The transverse-field Ising model on a polyhedron of 4 triangles, 4 pentagons and 2 hexagons, at Γ = 2

With Pauli matrices on 14 sites, H = C − Γ Σ Xᵢ and C = Σ J ZᵢZⱼ over 22 bonds:
J = 1 on the path 1–2–…–14, 1–3, 1–10, 2–7, 3–5, 4–11, 6–14, 8–13, 9–13, 12–14
Bound the lowest energy E₀.

Bounds are rounded outwards (lower ones down, upper ones up), and the values g(b) are rounded down before they are summed. Errors come from the printed bounds.

C is least, −14, in 8 configurations, such as {2,4,6,8,10,12} down, which frustrates 1–3, 3–5, 9–13, 13–14. So −14 − 14×2 = −42 ≤ E₀ ≤ −28, the energy with every X = 1. Give each site half of its bonds' energy, of size at most ½Σ|J|. Xᵢ anticommutes with that, so E₀ ≥ −12×√(2² + 1.5²) − 2×√(2² + 2²) ≥ −35.657.

No off-diagonal element is positive, so E₀ ≥ min Hψ/ψ over configurations, for any ψ > 0 (Barta). Take ψ = r^(C/2) with r = 0.808. If flipping site i raises C by 2bᵢ, then Hψ/ψ = Σ g(bᵢ) with g(b) = −b/2 − 2×0.808ᵇ, which is at least −2.853 at b = 4, −2.556 at 3, −2.306 at 2, −2.116 at 1, −2 at 0, −1.976 at −1, −2.064 at −2, −2.292 at −3, −2.693 at −4. The worst configuration at each value of C:
C | configurations | down spins of the worst | Hψ/ψ
−14 | 8 | {2,4,6,8,10,12} | 8g(3) + 4g(1) + 2g(0) ≥ −32.912
−12 | 40 | {2,3,6,8,10,12} | 6g(3) + g(2) + 5g(1) + g(0) + g(−1) ≥ −32.198
−10 | 202 | {1,2,4,6,8,9,10,12} | 5g(3) + 2g(2) + 4g(1) + 3g(−1) ≥ −31.784
−8 | 712 | {2,4,6,8,10} | 6g(3) + 4g(1) + g(0) + g(−1) + g(−2) + g(−3) ≥ −32.132
−6 | 1480 | {2,3,6,8,10} | 5g(3) + g(2) + 3g(1) + 3g(−1) + g(−2) + g(−3) ≥ −31.718
−4 | 2088 | {1,4,5,7,9} | 3g(3) + g(2) + 6g(1) + g(−1) + g(−2) + 2g(−3) ≥ −31.294
−2 | 2464 | {2,4,6,10} | 4g(3) + 4g(1) + g(0) + 2g(−1) + 2g(−3) + g(−4) ≥ −31.917
0 | 2696 | {2,3,6,10} | 3g(3) + g(2) + 3g(1) + 4g(−1) + 2g(−3) + g(−4) ≥ −31.503
2 | 2520 | {1,2,4,6} | 2g(3) + g(2) + 4g(1) + 3g(−1) + 3g(−3) + g(−4) ≥ −31.379
4 | 1848 | {2,4,6} | 3g(3) + 2g(1) + g(0) + 3g(−1) + 4g(−3) + g(−4) ≥ −31.689
6 | 1124 | {2,3,6} | g(3) + g(2) + 4g(1) + 2g(−1) + 5g(−3) + g(−4) ≥ −31.431
8 | 664 | {3,6} | g(4) + g(3) + g(1) + 5g(−1) + 5g(−3) + g(−4) ≥ −31.558
10 | 344 | {2,6} | 2g(3) + g(1) + 3g(−1) + g(−2) + 6g(−3) + g(−4) ≥ −31.665
12 | 120 | {1,3} | g(2) + 2g(1) + 3g(−1) + 7g(−3) + g(−4) ≥ −31.203
14 | 48 | {3} | g(4) + 4g(−1) + 8g(−3) + g(−4) ≥ −31.786
16 | 24 | {6} | g(3) + 3g(−1) + 8g(−3) + 2g(−4) ≥ −32.206
22 | 2 | {} | 12g(−3) + 2g(−4) ≥ −32.89
So Barta's bound is E₀ ≥ −32.912.

The eigenvector certifies −30.48307 ≤ E₀ ≤ −30.48306. It has mean X ≈ 0.92, and weight ≈ 0.017 on the 8 minima of C. Optimized Barta and Rayleigh bounds, with sizes counted after symmetry, and errors from that upper end relative to the 2.48306 that it gains below −28:
  log ψ ∝ C (1 parameter): −32.901 (97.4%) and −30.420 (2.5%)
  a weight per bond (4 parameters): −32.395 (77%) and −30.431 (2.1%)
  + ZᵢZⱼ at distance 2 (10 parameters, 0.2 s): −30.917 (17%) and −30.4763 (0.27%)
  + all ZᵢZⱼ (18 parameters, 0.3 s): −30.718 (9.5%) and −30.48220 (0.035%)
  + any function of each bᵢ (22 parameters, 0.2 s): −30.594 (4.5%) and −30.48278 (0.011%)
Minimizing ⟨H⟩ subject only to ⟨O†O⟩ ≥ 0 needs no enumeration. It gives −30.646 (6.6%; 57 moments) with O spanned by 1 and single Paulis, −30.646 (6.6%; 123 moments) with bond ZZ too and −30.4920 (0.36%; 817 moments, 2 s) with all bond strings.

The two simple lower bounds at other fields, each retuned, with wC shared out among the sites and the rest bounded by C's minimum:
Γ | w | anticommutation ≥ | r | Barta ≥ | E₀ ≤
0.25 | 0.15 | −16.72 | 0.48 | −15.21 | −14.70
1 | 0.5 | −24.83 | 0.699 | −21.53 | −19.13
3 | 1 | −47.47 | 0.86 | −45.59 | −43.69
10 | 1 | −141.74 | 0.9524 | −141.22 | −140.53